The anatomy of a DQG certificate for triplet H₂BAl, (8e, 10o)

The model geometry, chosen for the triplet, is planar C2v, with these bond lengths in Å: Al–B 2.06; each B–H 1.21. Angle: H1–B–H2 128°. H is the Coulomb Hamiltonian of 8 electrons in the 10 natural orbitals of a ³B₁ CASSCF/cc-pVDZ solution, with 6 inner orbitals (4 a₁, 1 b₁, 1 b₂) kept full. This finite model is defined by its integrals in double precision, and its lower bounds say nothing about the continuum.

Orbitals (C2v labels; main atomic weights):
1 (a₁): σ(Al–B, B–H); H 1s 46%, B 2s 44%
2 (b₂): σ(B–H); B 2p 51%, H 1s 47%
3 (a₁): σ(Al–B); Al 3s 65%, B 2p 30%
4 (a₁): σ(Al–B); Al 3p 51%, B 2p 22%
5 (b₁): π(Al–B); Al 3p 56%, B 2p 43%
6 (b₁): π*(Al–B); B 2p 51%, Al 3p 43%
7 (b₂): on Al; Al 3p 77%, H 1s 14%
8 (a₁): σ*(Al–B); Al 3p 36%, B 2s 33%
9 (a₁): σ*(B–H); H 1s 43%, B 2p 29%
10 (b₂): σ*(B–H); B 2p 42%, H 1s 39%

The determinant Φ with occupations |2221100000⟩ and unpaired spins up lies at −267.6686 hartree. E is H's lowest triplet eigenvalue, in millihartree (mEh) from there, and −E will be called the correlation energy. Which spin and symmetry blocks of the D, Q and G conditions carry the lower bound, and which squares hold its slack?

Energy bounds are rounded outwards (lower ones down, upper ones up). The gaps and percentages that follow come from the printed numbers, except the channels' shares in Φ and Ψ, which are rounded to add up to 100%.

⟨H⟩ is linear in the one- and two-electron density matrices (the moments), so its minimum under conditions that every state obeys is a lower bound, here certified in interval arithmetic. The minimizing moments are called the optimum. With annihilators a, occupations n = a†a and their total N, ⟨B†B⟩ ≥ 0 for any linear combination B of monomials aa (D), a†a† (Q) or a†a (G). The moments are averaged over the triplet (Φ's and Ψ's below, too), and obey the sum rules ⟨S²⟩ = 2 and ⟨X(N − 8)⟩ = 0 for X = 1 or a†a. So the 8 electrons form 9 singlet and 19 triplet pairs, and the 12 holes 20 and 46. The singlet operators are P(p,q) = (a_p↑a_q↓ + a_q↑a_p↓)/√2, P(p,p) = a_p↑a_p↓ and C(p,q) = (a†_p↑a_q↑ + a†_p↓a_q↓)/√2, and the triplets are represented by R(p,q) = a_p↑a_q↑ and M(p,q) = a†_p↑a_q↓. Each condition thus splits into a singlet and a triplet channel, which are matrices with a row for each operator.

Full CI (5,210 ³B₁ functions) gives a state Ψ with the leading weights |2221100000⟩ 0.914, |2212010000⟩ 0.019, |2211100100⟩ 0.0097, |2201102000⟩ 0.0074, |2210210000⟩ 0.0042, |1121100011⟩ 0.0031 and occupations 1.978, 1.974, 1.928, 1.007, 0.978, 0.041, 0.027, 0.027, 0.022, 0.018. Ψ proves E ≤ −78.7 and is numerically exact, so a lower bound's gap to that is its own slack. DQG gives E ≥ −114.5 in 0.6 s, a gap of 35.8 mEh, or 45% of the correlation energy.

The multipliers found write H − L = Σ w B†B, with L the bound and w ≥ 0 in mEh, up to the sum rules and the spin average. So in Φ the squares add up to −L = 114.5 mEh. These are the largest, with the leading terms of each normalized B (all such details are uncertified).
block | terms of B that annihilate Φ | its other terms | w | ⟨B†B⟩ in Φ | product
G singlet A₁ | 0.35 C(5,6) + 0.35 C(3,4) − 0.33 C(4,8) + … | −0.22 C(4,4) − 0.21 C(3,3) + 0.21 C(1,1) + 0.17 C(2,2) + 0.14 C(6,5) + … | 1008 | 0.032 | 32.3
G singlet A₁ | 0.64 C(2,10) − 0.35 C(1,9) + 0.29 C(2,7) + … | −0.17 C(3,3) + 0.17 C(2,2) − 0.13 C(4,4) + 0.12 C(1,1) − 0.08 C(5,5) + … | 624 | 0.016 | 9.98
G triplet A₁ | 0.65 M(2,10) − 0.53 M(1,9) − 0.29 M(1,8) + … | −0.06 M(10,2) + 0.06 M(9,1) + 0.05 M(6,5) + 0.05 M(9,4) − 0.04 M(7,2) + … | 452 | 0.017 | 7.68
G singlet B₁ | 0.55 C(3,5) + 0.43 C(4,6) − 0.38 C(1,5) + … | 0.11 C(6,4) + 0.10 C(5,3) − 0.06 C(5,1) − 0.06 C(9,5) − 0.06 C(6,1) + … | 281 | 0.020 | 5.62
That is 49% of the sum.

In Ψ they add up to the gap, and the bound would be exact if every B annihilated Ψ. These are the largest there.
block | terms of B that annihilate Φ | its other terms | w | ⟨B†B⟩ in Ψ | product
G singlet A₁ | 0.35 C(5,6) + 0.35 C(3,4) − 0.33 C(4,8) + … | −0.22 C(4,4) − 0.21 C(3,3) + 0.21 C(1,1) + 0.17 C(2,2) + 0.14 C(6,5) + … | 1008 | 0.0035 | 3.53
G singlet B₁ | 0.55 C(3,5) + 0.43 C(4,6) − 0.38 C(1,5) + … | 0.11 C(6,4) + 0.10 C(5,3) − 0.06 C(5,1) − 0.06 C(9,5) − 0.06 C(6,1) + … | 281 | 0.0081 | 2.28
G singlet B₁ | 0.50 C(1,6) + 0.41 C(5,8) + 0.37 C(1,5) + … | 0.08 C(8,5) + 0.05 C(6,1) − 0.05 C(6,3) + 0.04 C(9,5) + 0.04 C(5,1) + … | 167 | 0.0084 | 1.40
G singlet A₁ | 0.48 C(1,9) + 0.44 C(4,8) − 0.37 C(3,4) + … | −0.16 C(3,3) + 0.14 C(1,1) − 0.09 C(4,3) − 0.08 C(5,5) + 0.06 C(8,4) + … | 323 | 0.0040 | 1.29
That is 24% of the sum.

Each channel's share of those two sums, over all its squares before rounding, and the bound without it:
channel | rows | in Φ | in Ψ | E ≥ without it | factor on the gap
D singlet | 55 | 16% | 15% | −135.6 | ×1.59
D triplet | 45 | < 1% | 7% | −119.5 | ×1.14
Q singlet | 55 | 8% | 7% | −122.1 | ×1.21
Q triplet | 45 | < 1% | < 1% | −114.5 | ×1.00
G singlet | 100 | 58% | 50% | −661 | ×16.3
G triplet | 100 | 18% | 21% | −124.3 | ×1.27

Without the G singlet, the optimum violates G, for example on orbitals 1 [σ(Al–B, B–H)], 2 [σ(B–H)], 3 [σ(Al–B)] and 7 [on Al]. Take B₁ = a†₁↑a₇↑ and B₂ = a†₂↑a₃↑.
rounded mean of | Ψ | optimum
B₁†B₁ = (1−n₁↑)n₇↑ = n₇↑ − n₁↑n₇↑ | 0.001 | 0.047
B₂†B₂ = (1−n₂↑)n₃↑ = n₃↑ − n₂↑n₃↑ | 0.012 | 0.004
B₁†B₂ = a†₇↑a₁↑a†₂↑a₃↑ = −a†₂↑a†₇↑a₃↑a₁↑ | 0.000 | 0.144
In the last column the cross term's size exceeds the Cauchy–Schwarz limit √(0.047×0.004) = 0.014. For B = B₁ − B₂, ⟨B†B⟩ = 0.047 + 0.004 − 2×0.144 = −0.237, against 0.013 in Ψ.

Without the D singlet, the optimum violates D, for example on orbitals 5 [π(Al–B)] and 6 [π*(Al–B)]. Take B₁ = a₆↓a₆↑ and B₂ = a₅↓a₅↑.
rounded mean of | Ψ | optimum
B₁†B₁ = n₆↑n₆↓ | 0.003 | 0.008
B₂†B₂ = n₅↑n₅↓ | 0.006 | −0.025
B₁†B₂ = a†₆↑a†₆↓a₅↓a₅↑ | 0.000 | −0.085
The last column's −0.025 for B₂ is already impossible, and the cross term makes it worse. For B = B₁ + B₂, ⟨B†B⟩ = 0.008 − 0.025 − 2×0.085 = −0.187, against 0.009 in Ψ.

Without the G triplet, the optimum violates G, for example on orbital 1 [σ(Al–B, B–H)]. For B = a†₁↑a₁↓, B†B = (1−n₁↑)n₁↓ = n₁↓ − n₁↑n₁↓ has the mean 0.006 in Ψ, but −0.009 in that optimum.

Without the Q singlet, the optimum violates Q, for example on orbitals 3, 4 [σ(Al–B)]. Take B₁ = a†₃↑a†₃↓ and B₂ = a†₄↑a†₄↓.
rounded mean of | Ψ | optimum
B₁†B₁ = (1−n₃↑)(1−n₃↓) = 1 − n₃↑ − n₃↓ + n₃↑n₃↓ | 0.013 | 0.036
B₂†B₂ = (1−n₄↑)(1−n₄↓) = 1 − n₄↑ − n₄↓ + n₄↑n₄↓ | 0.015 | −0.001
B₁†B₂ = a₃↓a₃↑a†₄↑a†₄↓ = a†₄↑a†₄↓a₃↓a₃↑ | −0.001 | −0.051
The last column's −0.001 for B₂ is already impossible, and the cross term makes it worse. For B = B₁ + B₂, ⟨B†B⟩ = 0.036 − 0.001 − 2×0.051 = −0.067, against 0.026 in Ψ.

Without the D triplet, the optimum violates D, for example on orbitals 4 [σ(Al–B)] and 8 [σ*(Al–B)]. For B = a₈↑a₄↑, B†B = n₄↑n₈↑ has the mean 0.004 in Ψ, but −0.002 in that optimum.

Dropping a single symmetry block of G gives these lower bounds, and factors on the gap.
symmetry | rows | singlet | triplet
A₁ | 38 | −589 (×14.3) | −123.4 (×1.25)
A₂ | 12 | −115.0 (×1.01) | −114.5 (×1.00)
B₁ | 20 | −132.2 (×1.49) | −115.6 (×1.03)
B₂ | 30 | −136.3 (×1.61) | −116.0 (×1.04)